Ground-space overlaps and the gap of a 5-state chain with a matrix-product ground state

On an infinite chain with the states |0⟩, |1⟩, |2⟩, |3⟩, |4⟩, Ω has amplitudes ⋯A(s₁)A(s₂)⋯, where
A(0) = [[0,0,2], [−1,0,0], [0,−1,0]]
A(1) = [[0,0,1], [1,0,0], [0,2,0]]
A(2) = [[1,0,0], [0,2,0], [0,0,1]]
A(3) = [[0,1,0], [0,0,−1], [−1,0,0]]
A(4) = [[1,0,0], [0,1,0], [0,0,−1]]
In H = Σhᵢ, each h projects 2 adjacent sites on the kernel of their density matrix in Ω. Bound the bulk gap Δ.

All bounds are rounded outwards (lower ones down, upper ones up). Percentages come from the printed bounds.

The entries of A(s₁)A(s₂) give the 2-site states that occur in Ω:
(1,1): −2|03⟩ − |13⟩ + |22⟩ + |24⟩ − |30⟩ + |31⟩ + |42⟩ + |44⟩
(1,2): −2|00⟩ + 4|01⟩ − |10⟩ + 2|11⟩ + |23⟩ + 2|32⟩ + |34⟩ + |43⟩
(1,3): 2|02⟩ − 2|04⟩ + |12⟩ − |14⟩ + 2|20⟩ + |21⟩ − |33⟩ + 2|40⟩ + |41⟩
(2,1): −|02⟩ − |04⟩ + |12⟩ + |14⟩ − 2|20⟩ + 2|21⟩ + |33⟩ − |40⟩ + |41⟩
(2,2): −|03⟩ + |13⟩ + 4|22⟩ + 2|24⟩ + |30⟩ − 2|31⟩ + 2|42⟩ + |44⟩
(2,3): −2|00⟩ − |01⟩ + 2|10⟩ + |11⟩ − 2|23⟩ − |32⟩ + |34⟩ − |43⟩
(3,1): |00⟩ − |01⟩ − 2|10⟩ + 2|11⟩ − |23⟩ − |32⟩ − |34⟩ + |43⟩
(3,2): −2|02⟩ − |04⟩ + 4|12⟩ + 2|14⟩ − |20⟩ + 2|21⟩ − |33⟩ + |40⟩ − 2|41⟩
(3,3): |03⟩ − 2|13⟩ + |22⟩ − |24⟩ − 2|30⟩ − |31⟩ − |42⟩ + |44⟩
They span 9 of 25 dimensions. Products of length 2 span all 3×3 matrices and 3 sites have exactly 9 zero-energy states. So on any longer stretch those differ only by their end indices, and Ω is the infinite chain's only one.

Lower bounds. Let εₘ be the least nonzero level of m consecutive terms with open ends. Terms more than 1 apart commute, so their products are ≥ 0, and ‖h‖ ≤ 1. Squaring the block and adding its translates, as Knabe did, then gives Δ ≥ (mεₘ − 1)/(m − 1), which no length below makes positive. A semidefinite program also finds a γ for which H² − γH splits into positive m-term pieces and positive distant products, so Δ ≥ γ.
m | largest matrix | εₘ ≥ | unknowns in the program | γ | seconds
2 | 42 | 0.1477 | 51 | fails (≈ −0.40) | 0.04
3 | 209 | 0.1220 | 2301 | 0.0994 | 4

The transfer map E(X) = ΣA(s)XA(s)ᵀ is [[2,1,5], [2,5,1], [1,5,2]] on X₁₁,X₂₂,X₃₃ and [[3,−1,−1], [3,1,1], [−1,0,0]] on X₁₂,X₂₃,X₃₁ (likewise transposed). From x²(x − 8)(x² − x + 4)(x² − 4x + 5)² = 0 its top eigenvalue is λ = 8, with left eigenvector L = diag(13, 31, 16) and right R = diag(1, 1, 1). The next in modulus is 2.236e^(±0.15πi), so the correlation length is 0.784.

Inner products of n-site ground states are entries of Eⁿ, here block by block:
E²: [[11,32,21], [15,32,17], [14,36,14]]; [[7,−4,−4], [11,−2,−2], [−3,1,1]]
E³: [[107,276,129], [111,260,141], [114,264,134]]; [[13,−11,−11], [29,−13,−13], [−7,4,4]]
They fix δ = ‖G_XY G_YZ − G_XYZ‖, where G projects on the zero-energy states of adjacent stretches X, Y, Z. Following Fannes, Nachtergaele and Werner, cover the chain by blocks XY of m terms, s = |X| = |Z| sites apart. Each is at least εₘ(1 − G), and those projectors add up to an operator with gap at least 1 − 2δ. Averaging over the s placements gives Δ ≥ (s/m)εₘ(1 − 2δ):
2+1+2 sites: δ ≤ 0.757, no bound
2+2+2 sites: δ ≤ 0.326, Δ ≥ (2/3)·0.1220·0.348 ≥ 0.0283
Nachtergaele's martingale method instead sorts an excitation by the leftmost site Z at which it leaves the ground space. If YZ has n sites and m terms, X is infinite and δ√n < 1, then Δ ≥ εₘ(1 − δ√n)²/m:
∞+2+1 sites: δ ≤ 0.322, δ√3 ≤ 0.558, Δ ≥ 0.1477·0.442²/2 ≥ 0.0144
∞+3+1 sites: δ ≤ 0.11, δ√4 ≤ 0.22, Δ ≥ 0.1220·0.78²/3 ≥ 0.0247

One site has density matrix [[99,−37,0,0,0], [−37,108,0,0,0], [0,0,153,0,59], [0,0,0,60,0], [0,0,59,0,60]]/480. A single mode Σₓe^(ikx)(Oₓ − ⟨O⟩)Ω is orthogonal to Ω, so Δ is at most its energy f/S, where f and S are the Fourier sums over all x of ⟨O₀†HOₓ⟩ and of the connected Cₓ = ⟨O₀†Oₓ⟩. Cₓ and S come from unrounded values. The 9 best distinct bounds from the |s⟩⟨t|, with k the best multiple of π/2 or π/3 for each O:
O | ⟨O⟩ | C₀, C₁, C₂ | f | k | S | Δ ≤
|0⟩⟨2| | 0 | 51/160, 73/1920, 13/1536 | 0.334 − 0.0475 cos k | 0 | 0.419 | 0.684
|1⟩⟨0| | −37/480 | 0.200, −0.0273, −0.00168 | 0.19324 − 0.040397 cos k | 2π/3 | 0.23199 | 0.921
|1⟩⟨2| | 0 | 51/160, 203/3840, 0.00387 | 0.2762 − 0.006364 cos k | 0 | 0.4207 | 0.642
|1⟩⟨3| | 0 | 1/8, −43/3840, 71/30720 | 0.1157 − 0.005475 cos k | π | 153/1010 | 0.800
|1⟩⟨4| | 0 | 1/8, −23/1920, −79/30720 | 0.11390 − 0.026956 cos k | π/3 | 0.11757 | 0.855
|2⟩⟨0| | 0 | 33/160, 73/1920, 13/1536 | 0.223 + 0.0155 cos k | 0 | 0.307 | 0.777
|2⟩⟨1| | 0 | 9/40, 203/3840, 0.00387 | 0.252 + 0.0400 cos k | 0 | 0.327 | 0.893
|2⟩⟨2| | 51/160 | 0.217, 0.0351, 0.00787 | 0.280 − 0.0160 cos k | 0 | 0.299 | 0.883
|2⟩⟨3| | 0 | 1/8, 13/480, −7/1920 | 0.1340 + 0.02899 cos k | π/3 | 0.1665 | 0.892
Optimizing a plane wave of one tensor that replaces the A's on 1, 2, 3 sites (36, 180, 900 parameters, 4 s) gives Δ ≤ 0.131, 0.123, 0.122 at k = 0.

So 0.0994 ≤ Δ ≤ 0.122, a width of 19% of the upper bound. Overlapping blocks reach 23% of the upper bound, and the martingale method 20%.